The ²K terms of f⁷ with contact repulsion: a test of Hund's first rule by pair counting

Seven spin-½ fermions occupy the 14 states of one l = 3 shell, without spin–orbit coupling. With n_λ the number of pairs of orbital angular momentum λ,
H = 100 n₀ + 27 n₂ + 18 n₄ + 23 n₆,
scaled and rounded from a contact repulsion. Bound E, the lowest of the seven ²K terms, and compare it with the term that Hund's rules pick.

Bounds are rounded outwards (lower ones down, upper ones up). Gaps and percentages come from the printed numbers.

Hund's term ⁸S occurs once and contains the determinant with m = 3, …, −3 up. That has n₁ = 3, n₃ = 7 and n₅ = 11, so E(⁸S) = 0.

Minimizing ⟨H⟩ over mean n_λ ≥ 0, under conditions that every state obeys, bounds E from below. Of the 21 pairs, spin 1/2 makes Y = n₁ + n₃ + n₅ = S(S + 1)/2 + 3·7·5/8 = 27/2 triplets. L = 7 fixes X = 2 n₁ + 6 n₂ + 12 n₃ + 20 n₄ + 30 n₅ + 42 n₆ at 56 + 7·5·12 = 476. So E ≥ 135.0, at n₃ = 79/18, n₄ = 15/2 and n₅ = 82/9. The squares of the charge and spin multipoles of rank k ≤ 6 can't be negative: G_k = 7 + 2 Σ R_k n_λ ≥ 0 and G′_k = 21 + 2 (Σ_(λ odd) − 3 Σ_(λ even)) R_k n_λ ≥ 0, with the 6j symbol R_k = 7(−1)^λ{3 3 λ; 3 3 k}. With v particles unpaired (the seniority), the quasi-spin Casimir gives n₀ = (7 − v)(9 − v)/28. The levels divide into 1 with v = 3, 4 with v = 5 and 2 with v = 7, so n₀ ≤ 6/7.

Each step imposes the violated condition that raises the bound most.
1. G′₄ = 21 − (198 n₀ − 11 n₁ − 99 n₂ + 11 n₃ + 97 n₄ + 17 n₅ + 9 n₆)/33 is −7.20 there. Imposing G′₄ ≥ 0 gives E ≥ 143.4, at n₁ = 29/7, n₄ = 64/11, n₅ = 131/14 and n₆ = 37/22. In its place, G₂ (which was −9.6) would give 142.0.
2. G₃ = 7 − (6 n₀ + 3 n₁ − n₂ − 3 n₃ − n₄ + 3 n₅ − n₆)/3 is −4 there. Imposing G₃ ≥ 0 gives E ≥ 144.5, at n₁ = 106/35, n₃ = 2, n₄ = 28/5, n₅ = 593/70 and n₆ = 19/10.
3. G₂ = 7 + (60 n₀ + 45 n₁ + 19 n₂ − 10 n₃ − 30 n₄ − 25 n₅ + 25 n₆)/30 is −0.2 there. Imposing G₂ ≥ 0 gives E ≥ 144.7, at n₁ = 43/14, n₃ = 2, n₄ = 61/11, n₅ = 59/7 and n₆ = 43/22.
Now all 12 hold. The linear program's multipliers give a certificate, in which no term after the first is negative in this sector. Using Σ n_λ = 21,
H = 3185/22 + (1799/22) n₀ + (92/11) n₂ + (15/22) G₃ + (15/11) G₂ − (203/11) (Y − 27/2) + (5/44) (X − 476) ≥ 3185/22.

The best ²K vector in 28 determinants, with n_λ ≈ 1×10⁻⁶, 1.68, 0.89, 5.25, 3.20, 6.57, 3.41, gives E ≤ 160.1. Its excess of 15.4 over 144.7 comes from the certificate's terms (multiplier times value in the unrounded state), led by (92/11)·0.891 for n₂ (48%), (15/22)·6.50 for G₃ (29%) and (15/11)·2.50 for G₂ (22%). The other 1% is rounding. The linear program (2 ms) leaves a gap of 9.6% of 160.1, that vector's distance to ⁸S. For O cubic in the fermion operators, O†O + OO† ≥ 0 has no three-body part. These T1 and T2 conditions (90 ms) raise the bound to 154.9 (gap 3.2%).
So 154.9 ≤ E − E(⁸S) ≤ 160.1, with the lower bound from the run with T1 and T2, whose own certificate isn't printed. The ²K terms obey Hund's first rule, as the sum rules already show.

Lower and upper bounds on the lowest term of each of these types, measured from ⁸S:
term | how many | linear program | + T1, T2 | at most
²F | 10 | 142.5 | 150.8 | 157.6
²G | 10 | 142.8 | 151.5 | 153.9
²H | 9 | 143.3 | 152.4 | 162.0
²I | 9 | 143.8 | 153.5 | 156.0
²K | 7 | 144.7 | 154.9 | 160.1
²L | 5 | 146.5 | 156.4 | 159.1
²M | 4 | 148.6 | 158.0 | 165.7
²N | 2 | 150.9 | 159.9 | 163.0
²O | 1 | 176.7 | 186.3 | 187.7